Temple's bound for H₇⁶⁺ as a heptagon

Nuclei 1–7, each of charge 1, are fixed in order around a regular heptagon of side 2 about the origin of the xy plane, with 1 on the x axis. An electron in ℝ³, at distances r₁, …, r₇ from them, has H = −½Δ − 1/r₁ − … − 1/r₇ in atomic units. We enclose its ground energy E from a trial function's mean ⟨H⟩ and variance σ².

Bounds are rounded outwards (lower ones down, upper ones up), and gaps come from the printed numbers. Each basis's ⟨H⟩ and Eckart's numerator are rounded up, and ρ and Eckart's denominator down.

The point group D₇h makes all 7 sites equivalent. The distances, which the sums use unrounded, are
site | to 1 | to 2 | to 3 | to 4 | to 5 | to 6 | to 7 | others' charge/distance, summed | ⟨H⟩ in its 1s orbital
1 | 0 | 2 | 3.60 | 4.49 | 4.49 | 3.60 | 2 | 2.00 | −2.44

The ground state has no node, so the group leaves it unchanged, and all trial functions below are invariant too. If ρ is at most the next level of that symmetry, then ⟨(H−E)(H−ρ)⟩ ≥ 0, so E ≥ ⟨H⟩ − σ²/(ρ − ⟨H⟩) once ⟨H⟩ < ρ. Birman–Schwinger with N Sturmian shells on each of the 7 sites and a bounded tail certifies these floors under the first three such levels:
N | lowest | second | third | time
2 | −4.59 | −3.34 | −3.18 | 10 ms
4 | −3.02 | −2.15 | −1.74 | 9 ms
6 | −2.85 | −1.95 | −1.55 | 10 ms
8 | −2.83 | −1.93 | −1.53 | 20 ms
12 | −2.82 | −1.92 | −1.52 | 80 ms
20 | −2.817 | −1.909 | −1.514 | 1.0 s
So take ρ = −1.91.

As a first trial function u, add up
10e^(−0.5rᵢ²) + 7e^(−3rᵢ²) for i = 1–7.
With T = −½Δ and V = T − H, normalized u has ⟨T⟩ = 0.579, ⟨V⟩ = 3.291, ‖Tu‖² = 1.161, 2⟨Tu,Vu⟩ = 5.381 and ⟨V²⟩ = 12.020. So ⟨H⟩ is in [−2.713, −2.712] and σ² = ‖Hu‖² − ⟨H⟩² ≈ 1.161 − 5.381 + 12.020 − 7.357, from unrounded integrals, is at most 0.443, which gives E ≥ −2.713 − 0.443/0.802 ≥ −3.27.

Now give each site Gaussians with exponents 0.025×2.5ʲ, j = 0–31 for s, 1–10 for p, 1–6 for d and 2–4 for f, and keep their combinations of that symmetry; the interval integrals take 5.5 s. Temple uses the Ritz vector, and Lehmann's bound is Temple's maximized over the basis, which grows in j or in angular momentum, whichever gives the smaller σ². The split is the percentage of σ² within 0.12 of a site, from 0.12 to 1.2, and beyond 1.2 (uncertified).
basis | size | ⟨H⟩ | σ² ≤ | split | Temple | Lehmann | its gap/(−E)
s, j≤3 | 4 | −2.671 | 0.492 | 32/49/19 | −3.32 | −3.25 | 21%
s, j≤6 | 7 | −2.732 | 0.327 | 64/21/15 | −3.13 | −3.08 | 12%
s, j≤10 | 11 | −2.733 | 0.136 | 34/30/36 | −2.90 | −2.90 | 5.9%
sp, j≤10 | 21 | −2.8090 | 0.0570 | 72/7/21 | −2.873 | −2.866 | 2.0%
sp, j≤15 | 26 | −2.8091 | 0.0202 | 22/20/58 | −2.832 | −2.825 | 0.56%
spd, j≤15 | 38 | −2.81562 | 0.00590 | 70/7/23 | −2.8222 | −2.8217 | 0.22%
spd, j≤20 | 43 | −2.81562 | 0.00223 | 21/19/60 | −2.8181 | −2.8171 | 0.053%
spdf, j≤20 | 49 | −2.816033 | 0.000598 | 71/6/23 | −2.81670 | −2.81666 | 0.022%
spdf, j≤25 | 54 | −2.816033 | 0.000219 | 21/17/62 | −2.81628 | −2.81623 | 0.0070%
spdf, j≤31 | 60 | −2.816033 | 0.000179 | 3/21/76 | −2.81624 | −2.81618 | 0.0052%
In the last row Temple's bound is 0.000179/0.906 ≈ 0.00020 under ⟨H⟩, and beats the Sturmian floor −2.817.

Raising the top exponent from 238 to 23283 divides σ² by 2.8 and lifts Temple's bound by 0.041, while the unrounded ⟨H⟩ moves by 7×10⁻⁶. In the row spd, j≤20, Lehmann's vector cuts Temple's error, measured from −2.816033, 1.9-fold although only 96% of it is the wanted state; 4% is the last row's second Ritz state, at −1.91.

Leaving out some of the 60 functions moves the two unrounded bounds as follows:
left out | ⟨H⟩ rises by | Lehmann falls by
j>10 | 6.3×10⁻⁶ | 0.0073
exponents up to 0.0625 | 3.0×10⁻⁶ | 5.9×10⁻⁶
p | 0.0087 | 0.0030
d | 0.0033 | 0.0018
f | 0.00041 | 0.00027

The second level's floor from N = 2, −3.34, is under E itself and can't serve as ρ. With ρ = −2.15 from N = 4, Temple's last gap would be 0.00027 in place of 0.00020. Ignoring symmetry, ρ couldn't exceed the first excited level, about −2.588 (uncertified), which would widen the gap at least 3.9-fold. Lehmann's method with two levels under ρ = −1.52 gives E ≥ −2.81614. Its floor for the second level of this symmetry is no better than the Sturmian one, which, with the second Ritz value, puts that level in [−1.9090, −1.9075], which is [0.9070, 0.9087] above E. By Eckart's inequality, at most (⟨H⟩ − E)/(ρ − E) ≤ 0.00011/0.906 ≤ 0.00013 of the last Ritz vector's squared norm lies outside the true state. Altogether −2.81614 ≤ E ≤ −2.816033.